Grand potential of free fermions on a three-dimensional net with coordination 4 at T = 1/4

The infinite net has sites A, B and C in each cell (r₁,r₂,r₃). The bonds are A–B(1,0,0), A–C, A–C(0,1,0), A–C(0,0,−1), B–B(0,0,1), B–C and their translates, where a bare letter means cell 0. Spinless fermions hop with the one-particle matrix h, whose elements are −1 on every bond, at zero chemical potential. With Boltzmann's constant 1, bound W = −T ln 2 − Ω, where Ω is the grand potential per site.

Bounds are rounded outwards (lower ones down, upper ones up), and the gaps between them come from the printed numbers.

Over h's eigenvalues ε, Ω = ⟨ε⟩/2 − T⟨ln 2cosh(ε/2T)⟩. So W is the mean of g(x) = (1/4) ln cosh(2√x) over the spectrum of x = h². As a sum of T ln(1 + x/ν²) over Matsubara frequencies ν, g has derivatives of alternating sign. The largest absolute row sum of h is 4, so x ≤ 16.

Summing the squares in a row of hᵏ gives the diagonal of h²ᵏ.
At A and C, h²: 4×1² = 4; h⁴: 4² + 12×1² = 28; h⁶: 4×7² + 3×2² + 30×1² = 238; h⁸: 28² + 6×11² + 6×10² + 29×2² + 44×1² = 2270.
At B, h²: 4×1² = 4; h⁴: 4² + 12×1² = 28; h⁶: 4×7² + 36×1² = 232; h⁸: 28² + 12×10² + 30×2² + 48×1² = 2152.

For k = 0, 1, …, the moments mₖ = ⟨xᵏ⟩ begin 1, 4, 28, 236, 6692/3, 69052/3, 255252, 9013156/3. The means of (16 − x)xᵏ begin 12, 36, 212, 4636/3, 38020/3, 339076/3.

A Gauss, Radau or Lobatto rule replaces the spectrum by a few weighted nodes with the same moments up to order K, fixing none, one or both ends of x's range as nodes. The others are the roots of a polynomial that is orthogonal under the weight which vanishes at those ends. The rule integrates a Hermite interpolant of g, whose remainder has one sign, so rules with a node at 0 give lower bounds and the others upper bounds.
K = 1: Lobatto gives (3/4) g(0) + (1/4) g(16), so W ≥ 0.456.
   Gauss gives g(4), so W ≤ 0.827.
K = 2: Radau gives (3/7) g(0) + (4/7) g(7), so W ≥ 0.656.
   Radau gives (12/13) g(3) + (1/13) g(16) ≈ 0.640 + 0.141, so W ≤ 0.781.
K = 3: Lobatto gives (39/106) g(0) + 0.6046 g(53/9) + (5/182) g(16) ≈ 0 + 0.629 + 0.050, so W ≥ 0.679.
   Gauss, from the roots of 3x² − 31x + 40, gives 0.6596 g((31 − √481)/6) + 0.3404 g((31 + √481)/6) ≈ 0.292 + 0.447, so W ≤ 0.739.
K = 4: Radau, from the roots of 15x² − 217x + 634, gives (93/317) g(0) + 0.5285 g(4.062) + 0.1781 g(10.40) ≈ 0 + 0.441 + 0.256, so W ≥ 0.697.
   Radau, from the roots of 39x² − 341x + 334, gives 0.57369 g(1.1240) + 0.41356 g(7.6196) + (31/2431) g(16) ≈ 0.2067 + 0.4991 + 0.0233, so W ≤ 0.730.
K = 5: Lobatto, from the roots of 3006x² − 36177x + 84007, gives 0.2552 g(0) + 0.465380 g(3.14284) + 0.27205 g(8.8921) + 0.007391 g(16) ≈ 0 + 0.33197 + 0.35848 + 0.01350, so W ≥ 0.703.
   Gauss, from the roots of 18x³ − 339x² + 1573x − 1048, gives 0.48706 g(0.7975) + 0.43228 g(6.134) + 0.080658 g(11.902) ≈ 0.1365 + 0.4604 + 0.1252, so W ≤ 0.723.
K = 6: Radau, from the roots of 12183x³ − 279294x² + 1785786x − 2816209, gives 0.2195 g(0) + 0.4041 g(2.356) + 0.3371 g(7.519) + 0.03933 g(13.05) ≈ 0 + 0.240 + 0.404 + 0.064, so W ≥ 0.708.
   Radau, from the roots of 128619x³ − 2033514x² + 7840272x − 4158671, gives 0.4347 g(0.6289) + 0.4016 g(5.099) + 0.15884 g(10.083) + 0.004847 g(16) ≈ 0.1015 + 0.3838 + 0.2247 + 0.0089, so W ≤ 0.719.

Gaps are relative to the last row's midpoint, W ≈ 0.713, and some odd K are skipped.
K | W ≥ | W ≤ | gap/W
6 | 0.708 | 0.719 | 1.5%
7 | 0.7101 | 0.7164 | 0.88%
8 | 0.7114 | 0.7153 | 0.55%
10 | 0.7125 | 0.7140 | 0.21%
12 | 0.71293 | 0.71350 | 0.080%
14 | 0.71309 | 0.71333 | 0.034%
These rules and 14 exact moments took 0.3 s. The high-temperature series begins 2 − 28/3 + 3776/45 − 130016/135 ≈ −886.5, with growing terms. Over a range of T, K = 8 gives:
T | W ≥ | W ≤
1 | 0.403284 | 0.403285
1/2 | 0.58315 | 0.58335
1/4 | 0.7114 | 0.7153
1/8 | 0.782 | 0.796
1/16 | 0.817 | 0.839

The derivatives of ½√x tanh(√x/2T) and of √x alternate too. At K = 14, the first gives the energy −0.8579 ≤ ⟨H − μN⟩ ≤ −0.8564 per site, hence for the entropy s = (⟨H − μN⟩ − Ω)/T, 0.1139 ≤ s ≤ 0.1209. The second gives −0.876 ≤ Ω ≤ −0.863 at T = 0.